Weighted clusters for the mixed-field Ising antiferromagnet on the Shastry–Sutherland lattice, J = (1, 1), g = 4, h = 1

Spins 1/2 with Pauli matrices X, Y, Z sit on the infinite Shastry–Sutherland lattice (a square lattice with orthogonal diagonal dimers, equivalent to the tiling 3².4.3.4). Its 2D cell has four sites (A1 to A4), and A2(−1,0) is A2 shifted by (−1,0) cells. Each cell's ten bonds form two symmetry classes:
class 1, J₁ = 1: A1–A2, A1–A2(−1,0), A1–A3, A1–A3(0,1), A2–A4, A2–A4(0,1), A3–A4, A3–A4(−1,0) (making a connected net)
class 2, J₂ = 1: A1–A4(−1,1), A2–A3 (making dimers)
H = Σ J ZᵢZⱼ − h Σ Xᵢ − g Σ Zᵢ counts each bond once, with g = 4 and h = 1. Bound the ground-state energy per site, e.

Bounds are rounded outwards (lower ones down, upper ones up), and a tiny safety margin can shift even round values. Unless stated otherwise, gaps and percentages come from the printed numbers.

Let z₁, z₂ be the means of ⟨ZZ⟩ over each class, x that of ⟨X⟩ over the sites and m that of ⟨Z⟩ over the sites. Then e = 2z₁ + 0.5 z₂ − x − 4m. A site's X term anticommutes with its half of its bonds plus its Z term, of norm 6.5. Their squares add, so e ≥ −√(1² + 6.5²) ≥ −6.5765.

Any state bounds e from above. These repeat a unit along the given cell vectors, perhaps with commuting or disjoint gates on top, so that interval arithmetic can evaluate them on the infinite lattice.
optimized unit | repeated by | e ≤
twelve unentangled spins | (1,0) (0,3) | −2.4119
twelve spins with 30 commuting gates exp(−iθSᶻSᶻ), one a bond, in local axes | (1,0) (0,3) | −2.4352
one 12-site cluster | (1,0) (0,3) | −2.4270
one 16-site and one 8-site cluster joined by five 4-site gates | (2,0) (0,3) | −2.4526

For Anderson's cluster bound, spread one cell's total couplings, 8 for z₁, 2 for z₂, −4 for x and −16 for m, over the matching terms in a cluster, to make an operator W. Averaged over its symmetry copies, ⟨W⟩ = 4e in the ground state, so e ≥ λ/4 for its lowest eigenvalue λ. The weights can be tuned, and other terms added with weights that cancel over equivalent places, since neither changes that average. These are five of 46 clusters tried with tuned weights, each the best trade-off of bound and simplicity in its size range, except II, picked as a weaker contrast:
I, a class-1 bond with three of its seven neighbours: A1, A2, A3, A4(0,1), A1(1,0)
II, a class-2 bond with two of its six neighbours and two further sites: A1, A4(−1,1), A2(−1,0), A3(0,1), A2(0,1), A3(−1,0)
III, A1 with its five neighbours and one further site: A1, A4(−1,1), A2, A3, A4, A2(−1,0), A3(0,1)
IV, a class-2 bond with its six neighbours: A1, A4(−1,1), A2(−1,0), A3(0,1), A2, A3, A2(−1,1), A3(−1,1)
V, A1 with its five neighbours and five further sites: A1, A4(−1,1), A2, A3, A4, A2(−1,0), A3(0,1), A4(−1,0), A4(0,1), A1(1,0), A1(0,−1)

The table has certified lower bounds on e, with the number of free weights in brackets. The gap is from a row's best bound to the best trial state's energy, relative to that energy's magnitude, 2.4526.
cluster | sites | bonds by class | equal weights | tuned weights | added pair terms | added three-site terms | gap | seconds
I | 5 | 4+2 | −3.5200 | −2.5505 (12) | −2.5342 (35) | −2.5342 (71) | 3.3% | 0.2
II | 6 | 4+3 | −3.6075 | −2.5631 (5) | −2.5257 (9) | none free | 3.0% | 0.2
III | 7 | 8+2 | −3.0776 | −2.5206 (12) | −2.4975 (34) | −2.4957 (82) | 1.8% | 2
IV | 8 | 8+3 | −3.6173 | −2.5053 (6) | −2.5031 (14) | −2.5027 (24) | 2.0% | 1
V | 11 | 14+4 | −2.8421 | −2.4951 (20) | −2.4816 (109) | not run | 1.2% | 26
On V, tuned weights close 89% of the gap from −2.8421 and added pair terms 3.5%.

Number the sites of IV from 1 to 8. Each row's terms share its weight evenly.
for | terms | equal weight | mean in a ground state of that W | tuned weight
z₁ | 1–3, 1–4, 2–3, 2–4 | 4 | −0.919 | 4.8
z₁ | 1–5, 1–6, 2–7, 2–8 | 4 | −0.907 | 3.2
z₂ | 1–2 | 2/3 | 0.854 | 1.76
z₂ | 5–6, 7–8 | 4/3 | 0.949 | 0.24
x | 1, 2 | −1 | 0.371 | −3.06
x | 3, 4 | −1 | 0.131 | −0.92
x | 5, 6, 7, 8 | −2 | 0.221 | −0.02
m | 1, 2 | −4 | −0.926 | −9.63
m | 3, 4 | −4 | 0.991 | −3.82
m | 5, 6, 7, 8 | −8 | 0.974 | −2.55
Equal weights let m be −0.926 on site 1 but 0.991 on the equivalent site 3. Tuning gives these two terms the weights −4.8 and −1.9, and both means become 0.474 in a mixture of the tuned W's lowest states. With these rounded weights, interval Cholesky factorization proves W ≥ −10.0214, so e ≥ −2.5054. The table's −2.5053 comes from a separate certificate, with the weights tuned to seven decimals.

That optimum still tells apart operators that the lattice makes equivalent. Added terms equalize the sets (a) and (b) in turn, each the best of up to four tried, using two of the eight further free weights.
set | added terms | mean just before its turn | weight
(a) | X₁X₂ | 0.482 | −0.18
(a) | X₅X₆, X₇X₈ | 0.606 | 0.18
(b) | Y₁Y₃, Y₁Y₄, Y₂Y₃, Y₂Y₄ | 0.153 | −0.33
(b) | Y₁Y₅, Y₁Y₆, Y₂Y₇, Y₂Y₈ | 0.176 | 0.33
The ten earlier weights are now 3.38, 4.62, 1.46, 0.54, −2.83, −0.62, −0.55, −9.31, −2.69, −4. With this rounding, W ≥ −10.0152, so e ≥ −2.5038, a gain of 0.0016. With unrounded weights, the two steps bring 39% and 61% of the gain. The table's −2.5031 comes from a separate certificate, with all 14 free weights tuned to seven decimals.

The best lower bound is the table's entry for V with added pair terms, whose certificate isn't printed. So −2.4816 ≤ e ≤ −2.4526, which is 0.0407 to 0.0697 below the unentangled state's −2.4119. Diagonalizing 16 sites with periods (2,−2) (1,1) gives an uncertified −2.4553.
uncertified mean | optimum of cluster V | best trial state | difference × coefficient in e
z₁ | 0.0408 | 0.1519 | 0.2222
z₂ | 0.0716 | 0.1793 | 0.0539
x | 0.6514 | 0.7139 | −0.0625
m | 0.4869 | 0.5331 | −0.1848
The last column adds up to 0.0288, which differs from cluster V's gap of 0.0290 owing to rounding.

Retuning cluster V, without added terms, at other values of g gives these bounds, beside its uncertified means:
g | e ≥ | z₁ | z₂ | x | m
1 | −1.6920 | −0.83 | 0.81 | 0.40 | 0.04
2 | −1.8025 | −0.40 | 0.03 | 0.56 | 0.23
3 | −2.0938 | −0.23 | −0.12 | 0.56 | 0.34
5 | −3.0747 | 0.40 | 0.40 | 0.66 | 0.68
6 | −3.8398 | 0.68 | 0.68 | 0.53 | 0.84
8 | −5.6578 | 0.91 | 0.91 | 0.30 | 0.95
Used as a trial state at another g, the original ground state has energy e + (−m)(g − 4), which can't be below that row's bound. Since e ≤ −2.4526, g = 5 gives m ≤ (−3.0747 + 2.4526)/(−1) ≤ 0.623 and g = 3 gives m ≥ (−2.0938 + 2.4526)/1 ≥ 0.358.